Is there a complete gap above band 4 of a square lattice with plane group p4gm?

An atom in the infinite continuum has H = −∇² + V with

V = −2.5 (sin 2x sin y − sin x sin 2y).

Lengths are in units of a/2π and energies of (2πħ/a)²/2m, for a square of side a. Reciprocal vectors G = (h, j) have integer entries, and |G|² = h² + j². Bound Δ = min E₅(k) − max E₄(k), over the whole Brillouin zone of the primitive cell.

Bounds are rounded outwards (lower ones down, upper ones up), and squared distances are rounded up. Percentages and bounds on Δ come from the printed numbers, unless marked “before rounding” or “by slope”.

Term by term V ≥ −(2.5×2) = −5, and subdividing the cell proves V ≥ v = −3.85.

Symmetry and time reversal leave 1/8 of the zone, a triangle with corners Γ = (0, 0), X = (1/2, 0) and M = (1/2, 1/2), where |k|² ≤ 1/2. Plane waves up to a cutoff give upper bounds. On the rest H(k) ≥ d(G) = (|G| − |k|max)² − 3.85. If every d exceeds 1.5, subtracting Σ V|G⟩⟨G|V/(d − 1.5) over them (Schur) gives a lower matrix, whose levels below 1.5 are lower bounds at every k. Where a coarse search puts the edges, the two matrices give:

G² up to | waves | least d | E₄ at (1/5, 1/5) | E₅ at Γ
2 | 9 | (√4 − 0.707)² − 3.85 ≈ −2.2 | ≤ 0.459, no lower bound | ≤ 1.001, no lower bound
5 | 21 | (√8 − 0.707)² − 3.85 ≈ 0.7 | ≤ 0.167, no lower bound | ≤ 1.001, no lower bound
13 | 45 | (√16 − 0.707)² − 3.85 ≈ 7.0 | [−0.073, −0.052] | [0.9080, 0.9100]
29 | 97 | (√32 − 0.707)² − 3.85 ≈ 20.7 | [−0.06119, −0.06087] | [0.909003, 0.909007]
53 | 177 | (√58 − 0.707)² − 3.85 ≈ 43.9 | [−0.061084, −0.061083] | [0.909004, 0.909005]

With 177 waves, the symmetry points and corners show that Δ ≤ 0.91 + 0.073 = 0.983:

k | levels for V = 0 | lower bands, roughly | E₄ | E₅
Γ | 0, 1 (×4) | −0.64, −0.18, −0.10 | [−0.097, −0.096] | [0.909, 0.910]
X | 1/4 (×2), 5/4 (×4) | −0.47, −0.47, −0.07 | [−0.073, −0.072] | [1.236, 1.237]
M | 1/2 (×4), 5/2 (×8) | −0.38, −0.38, −0.22 | [−0.219, −0.218] | [1.441, 1.442]

In between, use that H(k) − |k|² is affine in k. Cut the domain into six cells and freeze the four lowest states of each centre. Their top Ritz value is at least E₄ and convex in k, so the corners prove E₄ ≤ −0.010:

corners | top Ritz value there
Γ, (1/4, 0), (1/8, 1/8) | −0.059, −0.043, −0.053
(1/8, 1/8), (1/4, 0), (1/4, 1/4) | −0.054, −0.047, −0.034
(1/4, 0), X, (1/4, 1/4) | −0.045, −0.011, −0.025
(1/4, 1/4), (3/8, 1/8), (1/2, 1/4) | −0.053, −0.059, −0.109
(1/4, 1/4), (1/2, 1/4), M | −0.010, −0.117, −0.179
(3/8, 1/8), X, (1/2, 1/4) | −0.063, −0.031, −0.100

For E₅, cut the domain afresh, and in each cell add to the lower matrix a large multiple of the projector on the centre's four lowest states. That has rank four, so the least eigenvalue μ is still at most E₅. For any point c, μ − |k − c|² is concave in k, so its least value at the corners bounds the whole cell. With rounded entries this gives E₅ ≥ 0.902:

corners | μ there | c | squared distance to c | least difference
Γ, (1/8, 0), (1/16, 1/16) | 0.902, 0.934, 0.922 | Γ | 0, 0.016, 0.008 | 0.902
(1/16, 1/16), (1/8, 0), (1/8, 1/8) | 0.922, 0.934, 0.966 | (1/16, 1/16) | 0, 0.008, 0.008 | 0.922
(1/8, 0), (1/4, 0), (1/8, 1/8) | 0.936, 1.012, 0.960 | (1/8, 0) | 0, 0.016, 0.016 | 0.936
(1/8, 1/8), (1/4, 0), (1/4, 1/4) | 0.964, 0.996, 1.118 | (1/8, 1/8) | 0, 0.032, 0.032 | 0.964
(1/4, 0), X, (1/4, 1/4) | 1.007, 1.207, 1.095 | (1/4, 0) | 0, 0.063, 0.063 | 1.007
(1/4, 1/4), X, M | 1.121, 1.136, 1.389 | (0.36, 0.14) | 0.025, 0.040, 0.150 | 1.096

Conversely, E₄ ≥ −0.060018 at about (0.180, 0.180), found by the bisection below, and E₅ ≤ 0.909005 at Γ, so Δ ≤ 0.969023. The slack is the distance to that, as a share of its size. Now bisect the worst cell repeatedly, each half keeping its parent's bound if that is better. Here the corner values and distances aren't rounded. For comparison, the last column uses only that √(E + 3.85) has slope at most 1 in k, with at least as many cells.

cells | max E₄ ≤ | min E₅ ≥ | Δ ≥ | slack | time | Δ ≥, by slope
1 + 1 | 0.157 | 0.787 | 0.630 | 35% | 21 ms | −1.899
6 + 6 | −0.010 | 0.902 | 0.912 | 5.9% | 0.2 s | −0.287
24 + 24 | −0.0540 | 0.9090 | 0.9630 | 0.62% | 0.8 s | 0.401
100 + 24 | −0.059960 | 0.909004 | 0.968964 | 0.0061% | 1.6 s | 0.750

So 0.968964 ≤ Δ ≤ 0.969023, and the gap is complete. Before rounding, the cutoff's uncertainty in the two levels behind the upper bound makes up under 1% of this interval. Discarding the cells whose bounds rule them out puts the maximum within 0.15 of (0.18, 0.18) and the minimum within 0.00025 of Γ, up to symmetry, so the gap is indirect. The symmetry points and corners alone overestimate Δ by at least 0.909 + 0.072 − 0.9691 = 0.0119.

The same proof at other depths gives:

V scaled by | max E₄ | min E₅ | Δ
0.25 | [1.122, 1.125] | [0.994, 0.995] | [−0.131, −0.127]
0.5 | [0.782, 0.786] | [0.978, 0.979] | [0.192, 0.197]
0.75 | [0.384, 0.389] | [0.949, 0.950] | [0.560, 0.566]
1 | [−0.060018, −0.059960] | [0.909004, 0.909005] | [0.968964, 0.969023]

The gap opens between 0.25 and 0.5 times this depth.